Casimir bounds for V₁₃ as a ring of 13 with second-neighbour bonds

All 13 sites are V⁴⁺ (s = 1/2). H = Σ J Sᵢ·Sⱼ over 26 bonds (model values, cm⁻¹):
J = 120 on 1–3, 1–12, 2–4, 2–13, 3–5, 4–6, 5–7, 6–8, 7–9, 8–10, 9–11, 10–12, 11–13
J = 60 on 1–2, 1–13, 2–3, 3–4, 4–5, 5–6, 6–7, 7–8, 8–9, 9–10, 10–11, 11–12, 12–13
Bound E₀, the lowest of its 8192 energies, by splitting H into solvable pieces.

Bounds are rounded outwards (lower ones down, upper ones up). Gaps, the slack and its shares come from the printed numbers.

If H is a sum of pieces, E₀ is at least the sum of their lowest eigenvalues. S(A) sums the spins on the sites A, so S(A)² = Σ s(s+1) + 2Σ Sᵢ·Sⱼ. Two such spins of sizes a and b, coupled to c (written a ⊗ b → c), have S(A)·S(B) = [c(c+1) − a(a+1) − b(b+1)]/2. Images are under the 26 symmetries generated by (2 13)(3 12)(4 11)(5 10)(6 9)(7 8) and (1 2 3 4 5 6 7 8 9 10 11 12 13).

Minimizing each bond, E₀ ≥ −13×60×(1/2)×(1/2 + 1) − 13×120×(1/2)×(1/2 + 1) = −1755. That would need S₁·S(2,3,12,13) = −4×0.75 = −3, below its minimum −1.5.

A star is a site with some of its neighbours. A linear program shares the couplings among stars:
  30 S₁·S(2,3,12) ≥ −30×(1/2)×(3/2 + 1) = −37.5 [26 images]
Pairs in several pieces get their full J: 2×30 = 60 on 1–2; 4×30 = 120 on 1–3 (and pairs equivalent by symmetry). So E₀ ≥ −26×37.5 = −975. No weights do better: ⟨Sᵢ·Sⱼ⟩ = −0.25 on 1–2; −0.5 on 1–3 (and images) obeys all such inequalities at this energy. But it makes S(1,2,3)² = 2.25 + 2×(−2×0.25 − 0.5) = 0.25, below its minimum 0.75.

Adding triangles:
  45 S₁·S(3,12) ≥ −45×(1/2)×(1 + 1) = −45 [13 images]
  15 S(1,2,3)² ≥ 15×(1/2)×(3/2) = 11.25 [13 images]
Pairs in several pieces get their full J: 2×30 = 60 on 1–2; 2×45 + 30 = 120 on 1–3 (and pairs equivalent by symmetry). Subtract the squares' s(s+1) terms, 585×0.75 = 438.75. So E₀ ≥ −13×45 + 13×11.25 − 438.75 = −877.5. Bicliques such as S(1,2)·S(3,13) gain nothing.

S(A)², S(B)² and S(A)·S(B) commute, so mixed pieces are solvable too, bonded or not:
  −(810/253) S₁·S(2,4,5,11,13) + (135/253) S(2,4,5,11,13)² is least at 1/2 ⊗ 3/2 → 2: −(810/253)×(3/4) + (135/253)×(15/4) = −405/1012 [26 images]
  −(180/253) S(1,7)·S(8,10,11,13) + (90/253) S(8,10,11,13)² is least at 1 ⊗ 1 → 2: −(180/253)×1 + (90/253)×2 = 0 [13 images]
  (7320/253) S₁·S(2,3,12,13) + (915/253) S(2,3,12,13)² is least at 1/2 ⊗ 2 → 3/2: (7320/253)×(−3/2) + (915/253)×6 = −5490/253 [13 images]
  −(360/253) S(1,3)·S(4,6,7) + (90/253) S(1,3)² + (120/253) S(4,6,7)² is least at 1 ⊗ 3/2 → 5/2: −(360/253)×(3/2) + (90/253)×2 + (120/253)×(15/4) = 90/253 [26 images]
  (5535/253) S₁·S(3,12) − (105/253) S(3,12)² is least at 1/2 ⊗ 1 → 1/2: (5535/253)×(−1) − (105/253)×2 = −5745/253 [13 images]
Pairs in several pieces get their full J: 2×7320/253 + 2×1830/253 + 2×270/253 + 2×240/253 + 180/253 − 2×180/253 − 2×360/253 − 4×810/253 = 60 on 1–2; 2×7320/253 + 2×5535/253 + 1830/253 + 6×270/253 + 2×240/253 + 4×180/253 = 120 on 1–3; 2×1830/253 + 2×270/253 + 2×240/253 + 2×180/253 − 2×180/253 − 4×360/253 − 4×810/253 = 0 on 1–4; 1830/253 + 4×270/253 − 2×180/253 − 210/253 − 2×360/253 − 2×810/253 = 0 on 1–5; 2×270/253 + 180/253 − 2×360/253 = 0 on 1–6; 4×270/253 − 2×180/253 − 2×360/253 = 0 on 1–7 (and pairs equivalent by symmetry). Subtract the squares' s(s+1) terms, (81120/253)×(3/4) = 60840/253. So E₀ ≥ −26×405/1012 − 13×5490/253 + 26×90/253 − 13×5745/253 − 60840/253 = −414375/506.

Any state's mean energy bounds E₀ from above. A collinear state with 2, 3, 6, 7, 10, 11 down frustrates 1–12, 1–13, 2–3, 4–5, 6–7, 8–9, 10–11, 12–13 and gives −12×30 − 6×15 + 7×15 + 30 = −315. In a coupled state Sᵢ acts as gᵢS(A) (projection theorem), with g = 1 at first. Joining A to B adds the energy K times the product S(A)·S(B), where K = Σ J gᵢgⱼ over the bonds between them:
  Align S(3,7) to 1: g = 1/2.
  Align S(9,13) to 1: g = 1/2.
  S(3,7) with S₅, 1 ⊗ 1/2 → 1/2: product (0.75 − 2 − 0.75)/2 = −1, K = 2×120×(1/2) = 120, energy −120; g scales by (2 − 1)/0.75 = 4/3 and −1/3.
  S(3,5,7) with S₁₂, 1/2 ⊗ 1/2 → 1: product (2 − 0.75 − 0.75)/2 = 0.25, K = 0, energy 0; g scales by 1/2 and 1/2.
  S₁ with S(3,5,7,12), 1/2 ⊗ 1 → 1/2: product (0.75 − 0.75 − 2)/2 = −1, K = 120×(1/3) + 120×(1/2) = 100, energy −100; g scales by (0.75 − 1)/0.75 = −1/3 and 4/3.
  S(1,3,5,7,12) with S₈, 1/2 ⊗ 1/2 → 1: product (2 − 0.75 − 0.75)/2 = 0.25, K = 60×(4/9) = 80/3, energy 20/3; g scales by 1/2 and 1/2.
  S(1,3,5,7,8,12) with S₁₀, 1 ⊗ 1/2 → 1/2: product (0.75 − 2 − 0.75)/2 = −1, K = 120×(1/2) + 120×(1/3) = 100, energy −100; g scales by (2 − 1)/0.75 = 4/3 and −1/3.
  S(1,3,5,7,8,10,12) with S₄, 1/2 ⊗ 1/2 → 1: product (2 − 0.75 − 0.75)/2 = 0.25, K = 60×(8/27) + 60×(−4/27) = 80/9, energy 20/9; g scales by 1/2 and 1/2.
  S(1,3,4,5,7,8,10,12) with S₆, 1 ⊗ 1/2 → 1/2: product (0.75 − 2 − 0.75)/2 = −1, K = 120×(1/2) + 60×(−2/27) + 60×(4/27) + 120×(1/3) = 940/9, energy −940/9; g scales by (2 − 1)/0.75 = 4/3 and −1/3.
  S(9,13) with S₁₁, 1 ⊗ 1/2 → 1/2: product (0.75 − 2 − 0.75)/2 = −1, K = 2×120×(1/2) = 120, energy −120; g scales by (2 − 1)/0.75 = 4/3 and −1/3.
  S(1,3…8,10,12) with S(9,11,13), 1/2 ⊗ 1/2 → 1: product (2 − 0.75 − 0.75)/2 = 0.25, K = 60×(−4/27)×(2/3) + 120×(16/81)×(2/3) + 60×(4/9)×(2/3) + 60×(−2/9)×(2/3) + 60×(−1/3)×(−2/9) + 60×(−1/3)×(8/27) + 60×(8/27)×(2/3) = 2360/81, energy 590/81; g scales by 1/2 and 1/2.
  S(1,3…13) with S₂, 1 ⊗ 1/2 → 1/2: product (0.75 − 2 − 0.75)/2 = −1, K = 60×(−2/27) + 60×(8/81) + 2×120×(1/3) = 2200/27, energy −2200/27.
So E₀ ≤ −2×120 − 2×100 + 20/3 + 20/9 − 940/9 + 590/81 − 2200/27 = −49390/81, with S = 1/2.

method | certified E₀ | relative gap to −673.79
26 bonds | ≥ −1755.00 | 160%
+ 143 stars | ≥ −975.00 | 45%
+ 13 triangles | ≥ −877.50 | 30%
+ 13 bicliques | ≥ −877.50 | 30%
91 pieces as above | ≥ −818.93 | 22%
SDP, ⟨O†O⟩ ≥ 0 for O linear in the spins (6 moments, <0.1 s) | ≥ −1083.21 | 61%
SDP, O quadratic (111 moments, 0.1 s) | ≥ −701.60 | 4.1%
collinear | ≤ −315.00 | 53%
coupled | ≤ −609.75 | 9.5%
diagonalization (blocks ≤ 572, 0.1 s) | −673.80 to −673.79 | 0

Uncertified ⟨Sᵢ·Sⱼ⟩, averaged over images, in one of the degenerate ground states (coupled state in brackets): −0.011 (0.008) on 1–2, −0.426 (−0.395) on 1–3. The last split's slack, −673.79 + 818.93 = 145.14, divides among its pieces by how far their means in that state (from unrounded correlations) exceed their minima:
piece | mean | minimum | share with images
(7320/253) S₁·S(2,3,12,13) + (915/253) S(2,3,12,13)² | −16.7 | −5490/253 | 45%
(5535/253) S₁·S(3,12) − (105/253) S(3,12)² | −19.4 | −5745/253 | 30%
−(810/253) S₁·S(2,4,5,11,13) + (135/253) S(2,4,5,11,13)² | 0.39 | −405/1012 | 14%
−(360/253) S(1,3)·S(4,6,7) + (90/253) S(1,3)² + (120/253) S(4,6,7)² | 0.77 | 90/253 | 7%
−(180/253) S(1,7)·S(8,10,11,13) + (90/253) S(8,10,11,13)² | 0.43 | 0 | 4%

Diagonalization finds S = 1/2 for the ground state. It puts other total spins, led by 3/2, above −599.01, so at least 74.78 cm⁻¹ higher.